Charge transfer with three strictly correlated electrons on 7 sites of a square lattice

A finite lattice model has three electrons, at most one per site. The sites are A (0,0), B (2,0), C (6,0), D (4,1), E (5,1), F (6,1), G (5,2):

  A   B       C
          D E F
            G

The Coulomb pair energy 60/r is rounded to w = 60, 42, 30, 27, 19, 17, 15, 15, 12, 11, 10, 10 at squared distances r² = 1, 2, 4, 5, 10, 13, 16, 17, 26, 29, 36, 37. For 0 ≤ x ≤ 0.7 the mean occupations are ρ = A 0.8 − x, B 0.4, C x, D 0.7 − x, E 0.2 + x, F 0.1 + x, G 0.8 − x. A plan is a mixture of configurations (lists of occupied sites) with these means, and V(x) is the least mean repulsion of any plan.

The pair energies are
   B  C  D  E  F  G
A 30 10 15 12 10 11
B    15 27 19 15 17
C       27 42 60 27
D          60 30 42
E             60 60
F                42

Lower bounds. For a potential u on the sites, let c be the least of repulsion minus summed u over the 35 configurations. Averaging over a plan gives V(x) ≥ c + Σ u_i ρ_i(x), a line of slope u_C + u_E + u_F − u_A − u_D − u_G. Each u below is optimal at the stated x, and a configuration that attains c is in brackets.
1. At x = 0, u = (0, 18, 6, 33, 43, 21, 35) has c = 61 − 61 = 0 (ABE) and Σuρ = 69 + 2x, so V ≥ 69 + 2x.
2. At x = 0.7, u = (0, 12, 80, 53, 98, 98, 65) has c = 64 − 178 = −114 (ACE) and Σuρ = 123.3 + 158x, so V ≥ 9.3 + 158x.
3. Lines 1 and 2 cross at x ≈ 0.38, where u = (0, 12, 40, 52, 79, 58, 59) has c = 64 − 119 = −55 (ACE) and Σuρ = 110 + 66x, so V ≥ 55 + 66x.
4. Lines 1 and 3 cross at x ≈ 0.22, where u = (0, 13, 28, 50, 65, 35, 48) has c = 55 − 85 = −30 (ADF) and Σuρ = 95.1 + 30x, so V ≥ 65.1 + 30x.
5. Lines 2 and 3 cross at x ≈ 0.50, where u = (0, 12, 67, 52, 84, 85, 64) has c = 64 − 151 = −87 (ACE) and Σuρ = 117.7 + 120x, so V ≥ 30.7 + 120x.
6. Lines 1 and 4 cross at x ≈ 0.14, where u = (0, 13, 15, 37, 52, 22, 35) has c = 61 − 65 = −4 (ABE) and Σuρ = 71.7 + 17x, so V ≥ 67.7 + 17x.
7. Lines 3 and 4 cross at x ≈ 0.28, where u = (0, 13, 36, 50, 73, 51, 56) has c = 55 − 101 = −46 (ADF) and Σuρ = 104.7 + 54x, so V ≥ 58.7 + 54x.
8. Lines 2 and 5 cross at x ≈ 0.56, where u = (0, 12, 68, 53, 86, 86, 65) has c = 64 − 154 = −90 (ACE) and Σuρ = 119.7 + 122x, so V ≥ 29.7 + 122x.
9. Lines 1 and 6 cross at x ≈ 0.09, where u = (0, 17, 7, 33, 44, 22, 35) has c = 61 − 61 = 0 (ABE) and Σuρ = 68.9 + 5x, so V ≥ 68.9 + 5x.
10. Lines 3 and 7 cross at x ≈ 0.31, where u = (0, 13, 39, 53, 79, 57, 59) has c = 55 − 110 = −55 (ADF) and Σuρ = 111 + 63x, so V ≥ 56 + 63x.

Upper bounds. At both ends, and wherever the highest line changes, a plan attains it:
x = 0: 0.6 ADG + 0.2 ABE + 0.1 BDG + 0.1 BFG costs 0.6·68 + 0.2·61 + 0.1·86 + 0.1·74 = 69.
Lines 1 and 9, x = 0.1/3 = 1/30: 0.6 ADG + 1/6 ABE + 1/15 BDF + 1/15 BEG + 1/15 BFG + 1/30 BCG costs 0.6·68 + (1/6)·61 + (1/15)·72 + (1/15)·96 + (1/15)·74 + (1/30)·59 = 1036/15.
Lines 9 and 6, x = 1.2/12 = 0.1: 0.4 ADG + 0.2 ADF + 0.2 BEG + 0.1 ABE + 0.1 BCG costs 0.4·68 + 0.2·55 + 0.2·96 + 0.1·61 + 0.1·59 = 69.4.
Lines 6 and 4, x = 2.6/13 = 0.2: 0.3 ADF + 0.2 ADG + 0.2 BEG + 0.1 AEG + 0.1 BCE + 0.1 BCG costs 0.3·55 + 0.2·68 + 0.2·96 + 0.1·83 + 0.1·76 + 0.1·59 = 71.1.
Lines 4 and 7, x = 6.4/24 = 4/15: 11/30 ADF + 0.2 BEG + 1/6 AEG + 0.1 BCE + 0.1 BCG + 1/15 CDG costs (11/30)·55 + 0.2·96 + (1/6)·83 + 0.1·76 + 0.1·59 + (1/15)·96 = 73.1.
Lines 7 and 10, x = 2.7/9 = 0.3: 0.3 ADF + 0.2 AEG + 0.2 BCE + 0.1 BEG + 0.1 BFG + 0.1 CDG costs 0.3·55 + 0.2·83 + 0.2·76 + 0.1·96 + 0.1·74 + 0.1·96 = 74.9.
Lines 10 and 3, x = 1/3: 7/30 ADF + 7/30 AEG + 0.2 BCE + 2/15 CDG + 0.1 BEF + 0.1 BFG costs (7/30)·55 + (7/30)·83 + 0.2·76 + (2/15)·96 + 0.1·94 + 0.1·74 = 77.
Lines 3 and 5, x = 24.3/54 = 0.45: 0.3 BEF + 0.25 CDG + 0.2 ACE + 0.15 AEF + 0.1 BFG costs 0.3·94 + 0.25·96 + 0.2·64 + 0.15·82 + 0.1·74 = 84.7.
Lines 5 and 8, x = 1/2 = 0.5: 0.4 BEF + 0.2 ACE + 0.2 CDG + 0.1 AEF + 0.1 CFG costs 0.4·94 + 0.2·64 + 0.2·96 + 0.1·82 + 0.1·129 = 90.7.
Lines 8 and 2, x = 20.4/36 = 17/30: 0.4 BEF + 0.2 ACE + 2/15 CDF + 2/15 CEG + 0.1 CFG + 1/30 AEF costs 0.4·94 + 0.2·64 + (2/15)·117 + (2/15)·129 + 0.1·129 + (1/30)·82 = 593/6.
x = 0.7: 0.4 CEF + 0.3 BEF + 0.1 ACE + 0.1 BCE + 0.1 CFG costs 0.4·162 + 0.3·94 + 0.1·64 + 0.1·76 + 0.1·129 = 119.9.
Mixing neighbouring plans attains it in between, so V is exact throughout. Its greatest sag below its end-to-end chord is 17.02, and relative to that the largest gap was 62% with 2 lines, 15% with 3 or 4, 4.6% with 5, 2.0% with 6, 0.94% with 7 or 8 and 0.44% with 9.

At a kink two potentials are optimal, so their difference stops a combination of counts n from fluctuating:
x | slope | in every optimal plan
1/30 | 2 → 5 | n(CEF) − n(B) = 0
0.1 | 5 → 17 | 2n(CE) + n(D) − n(B) = 1, and also n(BD) = 1
0.2 | 17 → 30 | n(AB) = 1
4/15 | 30 → 54 | 2n(F) + n(CEG) = 2
0.3 | 54 → 63 | n(EF) − n(AB) = 0
1/3 | 63 → 66 | n(CF) − n(BD) = 0
0.45 | 66 → 120 | 27n(CF) + 5n(EG) = 32
0.5 | 120 → 122 | n(E) − n(AB) = 0
17/30 | 122 → 158 | n(CEF) = 2
For any bias b between 66 and 120, V(x) − bx is least at x = 0.45.